Is there a bond in the 5gπ state of an electron and the charges 1.5 and 1?

An electron in ℝ³ has H = −½Δ − 1.5/r_A − 1/r_B in atomic units, with A and B fixed R apart. In ξ = (r_A+r_B)/R and η = (r_B−r_A)/R, the level that becomes 5g in the united atom, 5gπ, has axial angular momentum m = 1, no node in ξ and 3 nodes in η. With its energy E(R), does W = E + 1.5/R have a well, or dip under its limit at infinite R?

Bounds are rounded outwards (lower ones down, upper ones up), with the well's depth rounded down and distances after "good to" up. The percentage comes from the printed numbers.

2pπ, 3dπ, 4fπ and 5gπ never cross, so at large R they end at −9/32 (n = 2 on A), −1/8 (n = 2 on B), −1/8 (n = 3 on A) and −9/128 (n = 4 on A), 5gπ with parabolic numbers n₁ = 0, n₂ = 2. There W ≈ −9/128 + 1/(2R) − 8/R² − 32/R³ (uncertified), which repels at long range through the charges 1 and 0.5 of the fragments.

With E = −2p²/R², 2r_Ar_B(H−E) is the sum of X = −∂(ξ²−1)∂ + 1/(ξ²−1) + p²(ξ²−1) − 2.5Rξ on ξ > 1 and Y = −∂(1−η²)∂ + 1/(1−η²) + p²(1−η²) − 0.5Rη on |η| < 1. X's lowest eigenvalue α and Y's fourth β grow with p and cancel at the level, so 5gπ lies above a trial energy exactly when α + β > 0 there. On Laguerre and Legendre series, X and Y are diagonal plus a sum of squares. Dropping the squares beyond a cut gives exact floors under α and β, and zeroing the coefficients beyond it gives ceilings.
An uncertified scan of the curve suggests three distances, and their energies the trial value W = −0.07, where p² = 0.75R + 0.035R²:
R = 20, p² ≈ 29.000: α ≥ −36.8 and β ≥ 37.1, so α + β ≥ 0.3.
R = 25, p² ≈ 40.625: α ≤ −45.8 and β ≤ 45.4, so α + β ≤ −0.4.
R = 30, p² ≈ 54.000: α ≥ −54.9 and β ≥ 55.4, so α + β ≥ 0.5.
So W is under −0.07 at 25 but above it at 20 and 30, and has a minimum between. Shorter cuts at N Laguerre and L Legendre terms show how many that takes:
N | L | W(20) ≥ | W(25) ≤ | W(30) ≥ | well? | time
2 | 5 | −0.1157 | −0.0629 | −0.1701 | undecided | 10 ms
2 | 7 | −0.0758 | −0.0700 | −0.0753 | undecided | 9 ms
2 | 9 | −0.0699 | −0.0710 | −0.0713 | undecided | 9 ms
3 | 11 | −0.0688 | −0.0712 | −0.0689 | yes | 10 ms

Closer triples narrow it. W(24) is at least 0.00011 under W(23) and 0.00011 under W(25). W(24) is at least 1.7×10⁻⁶ under W(23.8) and 7.4×10⁻⁶ under W(24.2). W(23.94) is at least 3.1×10⁻⁸ under W(23.92) and 6.1×10⁻⁸ under W(23.96). So a minimum lies within 0.02 of 23.94, where W ≤ −0.07132.

Here are more enclosures along 5gπ. The kinetic energy T, and W's slope, which the virial theorem gives as −(W+T)/R from unrounded values, are uncertified.
R | E | W + 9/128 | T | slope
14 | [−0.1503, −0.1502] | [0.0271, 0.0273] | 0.156 | −0.0081
19 | [−0.14577, −0.14576] | [0.00348, 0.00350] | 0.109 | −0.0022
24 | [−0.13383, −0.13382] | [−0.00102, −0.00100] | 0.0710 | 1.5×10⁻⁵
30 | [−0.11886, −0.11885] | [0.00145, 0.00147] | 0.0509 | 0.00060
38 | [−0.10430, −0.10429] | [0.00548, 0.00550] | 0.0532 | 0.00031
45.9 | [−0.09660, −0.09659] | [0.00639, 0.00641] | 0.0639 | 6×10⁻⁷
60 | [−0.08944, −0.08943] | [0.00587, 0.00589] | 0.0675 | −5.0×10⁻⁵

To cover the gaps between these points, note that the product RE falls as R grows, with slope −T. So a floor under E at R keeps W ≥ −0.0722 inwards as far as (RE + 1.5)/(−0.0722):
E(45.9) ≥ −0.0966 gives RW ≥ −2.93394, good to 40.7.
E(40.7) ≥ −0.1011 gives RW ≥ −2.61477, good to 36.3.
E(36.3) ≥ −0.1068 gives RW ≥ −2.37684, good to 33.
E(33) ≥ −0.1126 gives RW ≥ −2.2158, good to 30.7.
E(30.7) ≥ −0.1173 gives RW ≥ −2.10111, good to 29.2.
E(29.2) ≥ −0.1207 gives RW ≥ −2.02444, good to 28.1.
E(28.1) ≥ −0.1234 gives RW ≥ −1.96754, good to 27.26.
E(27.26) ≥ −0.1254 gives RW ≥ −1.918404, good to 26.58.
E(26.58) ≥ −0.1272 gives RW ≥ −1.880976, good to 26.06.
E(26.06) ≥ −0.1285 gives RW ≥ −1.84871, good to 25.61.
In all, 31 steps reach 0, the shortest 0.28 long at R = 23.7. W ≥ −0.0715 takes 68 steps (0.6 s). W ≥ −0.07135 takes 168 steps (1.7 s).

So the least W for R ≤ 45.9 is in [−0.07135, −0.07132], a gap of 3.0% of the depth 0.00100 that comes next. 5gπ is bound by at least 0.00100 hartree (0.027 eV) against −9/128, behind a barrier that rises at least 0.0063 above that limit, as W(45.9) ≥ −0.06392. Multiplying both charges by t, at R/t, multiplies E by t² and the repulsion by t³, so it stays bound for t < 1 + 0.00100×23.94/1.5, which is at least 1.015.